Cutting a C₂₁H₁₅ radical with four hexagons into fragments: lower bounds in the extended Hubbard model

The molecule is C₂₁H₁₅, with the SMILES [CH2]c1ccc2c(c1)cc(C=C)c1ccc3ccccc3c12. Its 21 carbons, numbered in that order, have one π orbital each, and the 24 bonds are 1–2–…–7, 8–9–10–11, 12–13–…–21, 2–7, 5–21, 6–8, 9–12, 12–21 and 15–20. The Hamiltonian is H = −t Σ hᵢⱼ + U Σ nᵢ↑nᵢ↓ + V Σ (nᵢ − 1)(nⱼ − 1), where hᵢⱼ = Σσ (c†ᵢσ cⱼσ + h.c.) hops along a bond. Here t = 1, U = 6 and V = 1.5 on the bonds, so energies are in units of t.

We bound E₀, the lowest energy of this finite lattice model with 21 π electrons, using interacting pieces of at most six atoms.

Bounds are rounded outwards (lower ones down, upper ones up, after a tiny safety margin that can shift even round values). Gaps and percentages come from the printed numbers.

From above, the best determinant found gives −9.813 and a matrix-product state of bond dimension 300 gives E₀ ≤ −11.974, with a hopping energy of −20.9. For a lower bound, put xᵢ = nᵢ − 1 and qᵢ = xᵢ²/2. Since Σxᵢ = 0, the on-site terms equal 6Σqᵢ. If H is cut into pieces, E₀ is at least the sum of their lowest eigenvalues, each taken over all electron numbers N and spins S (Anderson's bound).

Start with the bonds. Each term is shared equally among those of the 24 pieces that contain it. Like pieces share a row.

piece | how many | N, S | energy ≥
−h₁₂ + 6q₁ + 2q₂ + (3/2)x₁x₂ | 1 | 2, 0 | −1.10850
−h₂₃ + 2q₂ + 3q₃ + (3/2)x₂x₃ | 11 | 2, 0 | −1.56156
−h₃₄ + 3(q₃ + q₄) + (3/2)x₃x₄ | 5 | 2, 0 | −1.38601
−h₅₆ + 2(q₅ + q₆) + (3/2)x₅x₆ | 6 | 2, 0 | −1.76557
−h₁₀,₁₁ + 3q₁₀ + 6q₁₁ + (3/2)x₁₀x₁₁ | 1 | 2, 0 | −1.00001

So E₀ ≥ −1.10850 − 11×1.56156 − 5×1.38601 − 6×1.76557 − 1.00001 = −36.80914. The pieces' ground states disagree: ⟨q₁₀⟩ is 0.100 in {10, 11} but 0.189 in {9, 10} (the trial state has 0.083). Moving a little of a term to the piece where it contributes the higher energy raises the sum.

The next table tunes the shares, then adds a free-electron piece that spans the whole graph (its minimum is −Σ|one-electron levels|), and then lets overlapping pieces trade terms Sᵢ·Sⱼ, xᵢxⱼ and longer hops that cancel in the sum. A piece that lies inside a larger one is dropped. A linking piece is a bond that those rings miss, with its neighbours if that makes at most six.

pieces | how many | atoms in each | equal | tuned | free piece | trades | gap/hopping energy | seconds
bonds | 24 | 2 | −36.81 | −36.37 | −24.86 | −24.86 | 62% | 7.0
stars (an atom and its neighbours) | 19 | 3–4 | −19.19 | −15.03 | −15.03 | −14.96 | 14% | 11
connected triples | 35 | 3 | −22.08 | −18.44 | −17.99 | −17.94 | 29% | 24
hexagons with linking pieces | 6 | 4–6 | −17.48 | −16.31 | −15.89 | −15.73 | 18% | 26
connected sets of four | 59 | 4 | −21.45 | −14.74 | −14.74 | −14.28 | 11% | 200
bonds with all their neighbours | 22 | 4–6 | −18.51 | −14.12 | −14.12 | −13.68 | 8.2% | 120

For the bonds with all their neighbours, the three steps remove 67%, 0% and 7% of the equal shares' gap. The stars end above the hexagons with linking pieces, although the latter have up to six atoms.

Here is a whole certificate on the hexagons with linking pieces, with the shares from the column “free piece” rounded. A piece's slack is its mean in the trial state less its bound.

piece | copies | N, S | energy ≥ | slack
−h₁₂ − 0.7h₂₃ − 0.5h₂₇ + 6q₁ + 6.3q₂ + 0.2q₃ + 0.1q₇ + 1.5x₁x₂ + 0.6x₂x₃ + 1.1x₂x₇ | 1 | 4, 1 | −1.222 | 0.135
−0.3(h₂₃ + h₅₆) − 0.5h₂₇ − h₃₄ − 0.8(h₄₅ + h₆₇) − 0.3q₂ + 5.8q₃ + 6q₄ + 3.2q₅ + 3q₆ + 5.9q₇ + 0.9x₂x₃ + 0.4x₂x₇ + 1.5(x₃x₄ + x₄x₅ + x₆x₇) + x₅x₆ | 1 | 6, 0 | −2.178 | 0.522
−0.5(h₅₆ + h₈₉) − 0.4h₅,₂₁ − 0.8h₆₈ − 0.2(h₉,₁₂ + h₁₂,₂₁) + 2.8q₅ + 3q₆ + 6q₈ + 1.1q₁₂ + 3.1q₂₁ + 0.5x₅x₆ + 1.5(x₅x₂₁ + x₆x₈) + 0.7(x₈x₉ + x₁₂x₂₁) − 0.3x₉x₁₂ | 1 | 6, 0 | −1.536 | 0.654
−0.5h₈₉ − (h₉,₁₀ + h₁₀,₁₁) − 0.6h₉,₁₂ + 6(q₉ + q₁₀ + q₁₁) + 1.6q₁₂ + 0.8x₈x₉ + 1.5(x₉x₁₀ + x₁₀x₁₁) + 1.8x₉x₁₂ | 1 | 4, 0 or 6, 0 | −1.808 | 0.270
−0.9(h₁₂,₁₃ + h₁₄,₁₅) − 0.5h₁₂,₂₁ − h₁₃,₁₄ − 0.4h₁₅,₂₀ − 0.3h₂₀,₂₁ + 3.3q₁₂ + 6(q₁₃ + q₁₄) + 3.1q₁₅ + 2.8q₂₀ + 2.9q₂₁ + 1.5(x₁₂x₁₃ + x₁₃x₁₄ + x₁₄x₁₅ + x₂₀x₂₁) + 0.8x₁₂x₂₁ + 0.6x₁₅x₂₀ | 1 | 6, 0 | −2.398 | 0.763
−0.9h₁₅,₁₆ − 0.4h₁₅,₂₀ − (h₁₆,₁₇ + h₁₇,₁₈ + h₁₈,₁₉) − 0.8h₁₉,₂₀ + 2.9q₁₅ + 6(q₁₆ + q₁₇ + q₁₈ + q₁₉) + 3.2q₂₀ + 1.5(x₁₅x₁₆ + x₁₆x₁₇ + x₁₇x₁₈ + x₁₈x₁₉ + x₁₉x₂₀) + 0.9x₁₅x₂₀ | 1 | 6, 0 | −2.995 | 0.422
−0.2(h₄₅ + h₅₆ + h₆₇ + h₆₈ + h₉,₁₂ + h₁₅,₂₀ + h₁₉,₂₀) − 0.6h₅,₂₁ − 0.1(h₁₂,₁₃ + h₁₄,₁₅ + h₁₅,₁₆) − 0.3h₁₂,₂₁ − 0.7h₂₀,₂₁ | 1 | free | −3.804 | 1.200

So E₀ ≥ −1.222 − 2.178 − 1.536 − 1.808 − 2.398 − 2.995 − 3.804 = −15.941. The slacks add up to 3.966, which is this certificate's gap up to rounding, and 30% of that lies in the free piece. The best entry in the table of all the cuts gives −13.68 ≤ E₀ ≤ −11.974.